47 spin-polarized electrons in a three-dimensional parabolic dot

N = 47 spin-polarized electrons have H = Σ½(pᵢ² + rᵢ²) + ΣV(rᵢⱼ) on ℝ³, in oscillator units, with V = 0.25/r for each of 1081 pair distances r. This is Hooke's atom with ω = 16 in atomic units. E is the ground-state energy.

Bounds are rounded outwards (lower ones down, upper ones up), and the constants in the tangent and Onsager bounds in the safe direction. Gaps come from the printed numbers.

Filling shells gives 1 × 1.5 + 3 × 2.5 + 6 × 3.5 + 10 × 4.5 + 15 × 5.5 + 12 × 6.5 = 235.5 for V = 0, of which 234 is internal. Keeping fractions x of the internal kinetic energy and y of the trap leaves 234√(xy).

Tangent: convexity in r² gives 1/r ≥ 3/(2 × 3.45) − r²/(2 × 3.45³). Over 1081 pairs that uses 47 × 0.25/3.45³ ≤ 0.28615 of the trap, so E ≥ 1.5 + 234√0.71385 + 405.375/3.45, at least 316.70.

Pairs: give them 0.02 of the kinetic energy and 0.31 of the trap, as 0.04p²/47 + 0.31r²/94 + 0.25/r each. Its levels are certified to be at least 0.1147 in odd states. So E ≥ 1.5 + 234√(0.98 × 0.69) + 1081 × 0.1147 ≥ 317.91. Giving them everything, as Hall and Post do, yields 239.21.

Onsager: centre a countercharge 47 on the centre of mass, ρ = 0, filling a ball of radius 3.3. Its potential is at least 70.5(1 − ρ²/32.67)/3.3, and its self-energy is 1325.4/3.3. Spreading each electron in a ball of radius 3.3/∛47 costs at most 0.9∛47/3.3. As field energy is positive, ΣV + 0.3269611 × ½Σρᵢ² ≥ 0.25 × (602.45454 − 46.25859) up to rounding, so E ≥ 1.5 + 234√0.6730389 + 139.04898, at least 332.52.

From above, average the C(21, 12) determinants of least quanta at internal frequency Ω. By relative quanta q, with 1/r in units of √(Ω/2π):
q | pairs | ⟨1/r⟩ | product
1 | 35781/128 | 4/3 | 372.719
3 | 12035/32 | 1 | 376.094
5 | 17787/64 | 5/6 | 231.602
7 | 3951/32 | 35/48 | 90.029
9 | 3069/128 | 21/32 | 15.735
The sum is 1086.179, so the energy is 1.5 + 117(Ω + 1/Ω) + 108.331√Ω, and Ω = 0.81 gives E ≤ 338.22.

Relative to the shift 338.22 − 235.5, the gaps are 21% for the tangent, 20% for pairs and 5.5% for Onsager, so 332.52 ≤ E ≤ 338.22.

For other N:
N | free | tangent point | tangent bound | radius | Onsager | Ω | upper
23 | 91.5 | 3.05 | 112.97 | 2.9 | 116.14 | 0.87 | 118.35
46 | 229 | 3.45 | 307.03 | 3.3 | 322.13 | 0.81 | 327.68
48 | 242 | 3.5 | 326.44 | 3.3 | 342.97 | 0.81 | 348.83
94 | 589 | 4 | 878.63 | 3.8 | 943.60 | 0.75 | 957.71